Free energy of a spin-1/2 Heisenberg cluster of seven sites

Quantum spins a, b, c, d, e, f, g of size 1/2 have H = ΣJ S·S′ = a·b + a·d + a·e + a·g − (b·c + b·e + e·f). With ħ and Boltzmann's constant 1, bound F = −T ln Z at T = 1/2.

Bounds are rounded outwards (lower ones down, upper ones up), and the gaps between them come from the printed numbers.

There are 2⁷ = 128 states. With X = S(S + 1) = 3/4, the means mₙ of Hⁿ over them are m₁ = 0, m₂ = ΣJ²XX′/3 = (4×(3/4)² + 3×(3/4)²)/3 = 21/16 and, with one triangle, abe, m₃ = (2/3)ΣΠ(JX) − ΣJ³XX′/6 = (2/3)(−27/64) − (9/16)/6 = −3/8. Exact integer traces give the next ones as 1017/256, −15/8, 61245/4096, −16611/2048.

Adding angular momenta, a·(b + d + e + g) ≥ −3/2, −b·(c + e) ≥ −1/2 and −e·f ≥ −1/4, so H ≥ −9/4. Likewise a·(b + d + e + g) ≤ 1, −b·(c + e) ≤ 1 and −e·f ≤ 3/4, so H ≤ 11/4.

Z/128 is the mean over the spectrum of φ(x) = exp(−2x), whose derivatives alternate in sign. A Gauss, Radau or Lobatto rule replaces the spectrum by a few weighted nodes with the same first K moments. It fixes none, one or both of those two ends as nodes, and the others are the roots of an orthogonal polynomial. By Hermite's remainder it overestimates Z if it has a node at −9/4, and otherwise underestimates it.
K = 2: Radau gives (7/34) φ(−9/4) + (27/34) φ(7/12) ≈ 18.53 + 0.25, so F ≥ −3.893.
   Radau gives (121/142) φ(−21/44) + (21/142) φ(11/4) ≈ 2.213 + 0.001, so F ≤ −2.823.
K = 3: Lobatto gives (197/1280) φ(−9/4) + 0.7802 φ(11/52) + (29/440) φ(11/4) ≈ 13.85 + 0.51 + 0.0003, so F ≥ −3.759.
   Gauss, from the roots of 112x² + 32x − 147, gives 0.4381 φ((−4 − √1045)/28) + 0.5619 φ((−4 + √1045)/28) ≈ 5.868 + 0.074, so F ≤ −3.317.
K = 4: Radau, from the roots of 464x² − 416x − 289, gives (80/749) φ(−9/4) + 0.5348 φ(−0.4594) + 0.3584 φ(1.356) ≈ 9.61 + 1.34 + 0.02, so F ≥ −3.624.
   Radau, from the roots of 3152x² + 2912x − 3177, gives 0.322926 φ(−1.56706) + 0.6436 φ(0.6432) + (80/2389) φ(11/4) ≈ 7.417 + 0.178 + 0.0001, so F ≤ −3.439.
K = 5: Lobatto, from the roots of 2768x² − 520x − 2139, gives 0.089374 φ(−9/4) + 0.4089 φ(−0.7901) + 0.4828 φ(0.9780) + 0.01890 φ(11/4) ≈ 8.05 + 1.99 + 0.07 + 8×10⁻⁵, so F ≥ −3.583.
   Gauss, from the roots of 5120x³ + 592x² − 15328x + 1143, gives 0.21855 φ(−1.8240) + 0.5632 φ(0.07493) + 0.2182 φ(1.633) ≈ 8.392 + 0.485 + 0.008, so F ≤ −3.518.
K = 6: Radau, from the roots of 26256x³ − 24272x² − 54121x + 22870, gives 0.067914 φ(−9/4) + 0.25424 φ(−1.260) + 0.52755 φ(0.3839) + 0.15030 φ(1.801) ≈ 6.113 + 3.160 + 0.245 + 0.004, so F ≥ −3.553.
   Radau, from the roots of x³ + 0.7786x² − 2.381x − 0.4450, gives 0.18674 φ(−1.9056) + 0.4856 φ(−0.1788) + 0.3174 φ(1.306) + 0.01025 φ(11/4) ≈ 8.442 + 0.694 + 0.023 + 4×10⁻⁵, so F ≤ −3.533.

Twenty traces took <0.01 s. Gaps are relative to −T ln 128 − F, which is 1.12 at the last row's midpoint, and K = 11 is skipped.
K | F ≥ | F ≤ | gap
6 | −3.553 | −3.533 | 1.8%
7 | −3.5468 | −3.5412 | 0.50%
8 | −3.5445 | −3.5430 | 0.13%
9 | −3.54409 | −3.54379 | 0.027%
10 | −3.543940 | −3.543880 | 0.0054%
12 | −3.5439187 | −3.5439169 | 0.00016%
13 | −3.54391828 | −3.54391803 | 2.2×10⁻⁵%
For the lower bound at K = 6, the bond-by-bond floor −15/4 gives −3.608, and the floor −2.22 from a certified diagonalization gives −3.552.

The susceptibility has χT = tr M²e^(−H/T)/Z, with M = ΣSᶻ. The same rules bound that trace, on the spectrum weighted by M², and it is divided by the opposite bound on Z. The mean of M² over all states is ΣX/3 = 7/4, that of M²H is (2/9)ΣJXX′ = 1/8, and higher powers of H give 135/64, −113/128, 7143/1024, −11659/2048. With K = 12:
T | F ≥ | F ≤ | χT ≥ | χT ≤
2 | −10.041 | −10.040 | 1.681 | 1.682
1 | −5.507 | −5.506 | 1.670 | 1.671
1/2 | −3.544 | −3.543 | 1.872 | 1.873
1/4 | −2.762 | −2.760 | 2.339 | 2.345
1/8 | −2.455 | −2.446 | 2.63 | 2.93